NH⁷⁺ at a bond length of 1, lowest δ state: a moment bootstrap for the energy, and which identities to add

An electron moves around two fixed nuclei on the z axis: A, of charge 7, at z = −0.5, and B, of charge 1, at z = 0.5. Its distances are a from A and b from B. E is the lowest level with angular momentum 2 about the z axis. In atomic units, without the constant Coulomb energy between A and B,
  H = −∇²/2 + V, with V = −7/a − 1/b.
A large variational calculation gives E ≈ −3.36159 (computed), and the continuum for this symmetry starts at 0. The task is to prove a lower bound without a basis set.

Use the prolate spheroidal coordinates λ = a + b and μ = a − b, and let p = λ² − μ², so that λ ≥ 1, −1 ≤ μ ≤ 1 and V = 12μ/p − 16λ/p. The lowest state is unique and has no nodes beyond those that its symmetry forces, so it is χ times a function of λ and μ, where χ = (x + iy)². As ∇²χ = 0, ∇²(χf) = χΔf, where Δf = ∇²f + 2∇χ·∇f/χ. Then
  |∇λ|² = 4(λ² − 1)/p, |∇μ|² = 4(1 − μ²)/p, ∇λ·∇μ = 0, Δλ = 24λ/p, Δμ = −24μ/p.

Let ψ be the lowest state, ⟨X⟩ the mean of X with weight |ψ|², and g = ∇ ln(ψ/χ). For any function f, ⟨f(H − E)⟩ = 0, which after integrating by parts reads
  ⟨f|g|²/2 + f(V − E) − Δf/4⟩ = 0.
For any vector field Y, integrating by parts gives
  ⟨Y·g + div Y/2⟩ = 0,
where div includes the weight |χ|², so that div(h∇v) = ∇h·∇v + hΔv. Here Y and ∇f must stay bounded near the charges, have no jumps, and grow at most like a power, so that no boundary term is left. The bootstrap keeps a few of these identities, forgets that they come from a wave function, and allows any probability distribution of the configuration and of g that satisfies them. The bound is the lowest energy of any allowed distribution. An identity that this distribution already satisfies can't improve it alone. One that it violates may not either, if other distributions tie with it. To prove a bound, add the identities with multipliers, so that f and Y become sums. Completing the square in g gives
  ⟨f(V − E) − Δf/4 + div Y/2 − |Y|²/(2f)⟩ ≤ 0, provided that f ≥ 0.
So if the function in these brackets is nowhere negative with E₀ in place of E, then (E − E₀)⟨f⟩ ≥ 0, and E ≥ E₀. “Proved” means that this was verified rigorously for all configurations by Bernstein subdivision. Proved bounds are rounded down, and the gaps and their percentages come from the bounds and E as printed. Limits are for ε → 0⁺, and a vanishing probability can still add to a mean that is large there. The distributions are rounded, so they meet even the kept identities only to within about 3% of their terms.

Each round scans a list of 28 simple identities for single additions, taking each f with its matching Y. It also looks for groups, by adding all the identities up to some degree and, if they gain, dropping the least useful in turn. It sets aside additions that gain too little, are numerically doubtful, or would bring more than 6 new identities or 17 in all. Of the rest it keeps the one with the largest estimate of ln(old gap/new gap)/(n + 1), even if another has a better bound. Here n is the number of identities added, and the gap is to the computed E. Any other additions shown are picked afterwards, and only if their bounds are worse and don't nearly tie. The tests on the distributions also come afterwards, and play no part in the choice.

Start with (1) and (2):
  (1) f = 1: ⟨|g|²⟩/2 + 12⟨μ/p⟩ − 16⟨λ/p⟩ − E = 0.
  (2) Y = ∇λ: ⟨∇λ·g⟩ + 12⟨λ/p⟩ = 0.
With f = 1 and Y = 2.34∇λ, E ≥ −11 is proved, which leaves a gap of 7.6 to the computed E.
The allowed distribution with the lowest energy is about this one (computed), which no wave function has:
  probability 1 at λ = 1/ε + 1, μ = 0 (far away, in the midplane), with g = −2.34∇λ
  probability 1.6ε at λ = 1, μ = ε − 1 (at A), with g = −2.34∇λ

Round 1. Some of the candidate identities, tested on this distribution with E = −11:
  (3) Y = ∇μ: ⟨∇μ·g⟩ − 12⟨μ/p⟩ = 0.
    Here the left side is 0 + 9.60 ≈ 9.60.
  (4) Y = μ∇μ: ⟨μ∇μ·g⟩ + 2⟨1/p⟩ − 14⟨μ²/p⟩ = 0.
    Here the left side is 0 + 1.6 − 11.2 ≈ −9.6.
  (5) Y = μ²∇λ: ⟨μ²∇λ·g⟩ + 12⟨λμ²/p⟩ = 0.
    Here the left side is 0 + 9.60 ≈ 9.60.
  (6) Y = λμ∇μ: ⟨λμ∇μ·g⟩ + 2⟨λ/p⟩ − 14⟨λμ²/p⟩ = 0.
    Here the left side is 0 + 1.6 − 11.2 ≈ −9.6.
  (7) Y = μ∇λ: ⟨μ∇λ·g⟩ + 12⟨λμ/p⟩ = 0.
    Here the left side is 0 − 9.60 ≈ −9.60.
Adding identities to those kept so far would give (computed):
  (3): E ≥ −3.56
  (4): E ≥ −4.24
  (5): no gain (meaning under about 1% of what is left to gain)
  (6): E ≥ −4.78
  (7): no gain
  (3) and (4): E ≥ −3.38
Keep (3) and (4). With f = 1 and Y = 1.276∇λ + (1.01 − 0.1μ)∇μ, E ≥ −3.384 is proved, which leaves a gap of 0.022.
The allowed distribution with the lowest energy is about this one (computed), which no wave function has:
  probability 0.92 at λ = 2.72, μ = −0.4 (1.2 from A), with g = −1.28∇λ − 1.05∇μ
  probability 0.08 at λ = 2.7, μ = 1 (on the axis, 0.85 from B), with g = −1.28∇λ − 0.91∇μ

Round 2. Some of the candidate identities, tested on this distribution with E = −3.384:
  (5) as above.
    Here the left side is −1.08 + 1.08 ≈ 0.00.
  (8) Y = λ∇λ: ⟨λ∇λ·g⟩ + 14⟨λ²/p⟩ − 2⟨1/p⟩ = 0.
    Here the left side is −12.4 + 14.5 − 0.3 ≈ 1.8.
  (9) f = μ²: ⟨μ²|g|²⟩/2 − 2⟨1/p⟩ + 14⟨μ²/p⟩ − 16⟨λμ²/p⟩ + 12⟨μ³/p⟩ − E⟨μ²⟩ = 0.
    Here the left side is 0.73 − 0.28 + 0.46 − 1.43 + 0.06 + 0.77 ≈ 0.31.
  (10) f = λ²: ⟨λ²|g|²⟩/2 + 2⟨1/p⟩ − 14⟨λ²/p⟩ − 16⟨λ³/p⟩ + 12⟨λ²μ/p⟩ − E⟨λ²⟩ = 0.
    Here the left side is 23.4 + 0.3 − 14.5 − 44.9 − 3.4 + 25.0 ≈ −14.1.
  (7) as above.
    Here the left side is 1.26 − 1.25 ≈ 0.01.
  (11) Y = μ²∇μ: ⟨μ²∇μ·g⟩ + 4⟨μ/p⟩ − 16⟨μ³/p⟩ = 0.
    Here the left side is −0.072 − 0.152 − 0.073 ≈ −0.297.
  (12) Y = λ∇μ: ⟨λ∇μ·g⟩ − 12⟨λμ/p⟩ = 0.
    Here the left side is −1.22 + 1.25 ≈ 0.03.
Adding identities to those kept so far would give (computed):
  (5): no gain
  (7): no gain
  (8), (9), (10) and (11): E ≥ −3.3652
  (12): no gain
Keep (8), (9), (10) and (11). Leaving one of them out would give, for example (computed):
  (8), (9) and (10) alone: E ≥ −3.3699
  (8), (10) and (11) alone: E ≥ −3.3672
With f = 1 + 0.0011λ² + 0.004μ² and Y = (1.24174 + 0.016λ)∇λ + (1.0264 − 0.0913μ − 0.018μ²)∇μ, E ≥ −3.3654 is proved, which leaves a gap of 0.0038.
The allowed distribution with the lowest energy is about this one (computed), which no wave function has:
  probability 0.55 at λ = 2.26, μ = −0.21 (1.0 from A), with g = −1.27∇λ − 1.04∇μ
  probability 0.36 at λ = 4.44, μ = −0.45 (2.0 from A), with g = −1.28∇λ − 1.04∇μ
  probability 0.077 at λ = 2.46, μ = −1 (on the axis, 0.73 from A), with g = −1.27∇λ − 1.09∇μ
  probability 0.013 at λ = 1.8, μ = 1 (on the axis, 0.40 from B), with g = −1.26∇λ − 0.91∇μ

Round 3. Some of the candidate identities, tested on this distribution with E = −3.3654:
  (13) f = μ: ⟨μ|g|²⟩/2 + 6⟨μ/p⟩ − 16⟨λμ/p⟩ + 12⟨μ²/p⟩ − E⟨μ⟩ = 0.
    Here the left side is −1.08 − 0.24 + 1.85 + 0.35 − 1.15 ≈ −0.27.
  (12) as above.
    Here the left side is −1.25 + 1.39 ≈ 0.14.
  (7) as above.
    Here the left side is 1.60 − 1.39 ≈ 0.21.
  (5) as above.
    Here the left side is −0.915 + 0.904 ≈ −0.011.
Adding identities to those kept so far would give (computed):
  (12): E ≥ −3.3644
  (7) and (13): E ≥ −3.3643
  (5) and (13): E ≥ −3.3636
Keep (5) and (13). Leaving one of them out would give, for example (computed):
  (13) alone: E ≥ −3.3644
  (5) alone: E ≥ −3.3644
With f = 1 − 0.004μ + 0.00145λ² − 0.0528μ² and Y = (1.2385 + 0.019λ − 0.07μ²)∇λ + (1.0305 − 0.1457μ − 0.076μ²)∇μ, E ≥ −3.36363 is proved, which leaves a gap of 0.0020.
One more round was tried, but did not end in a better proved bound.

With 10 identities, the gap is 0.027% of the first one, and 0.061% of the binding energy.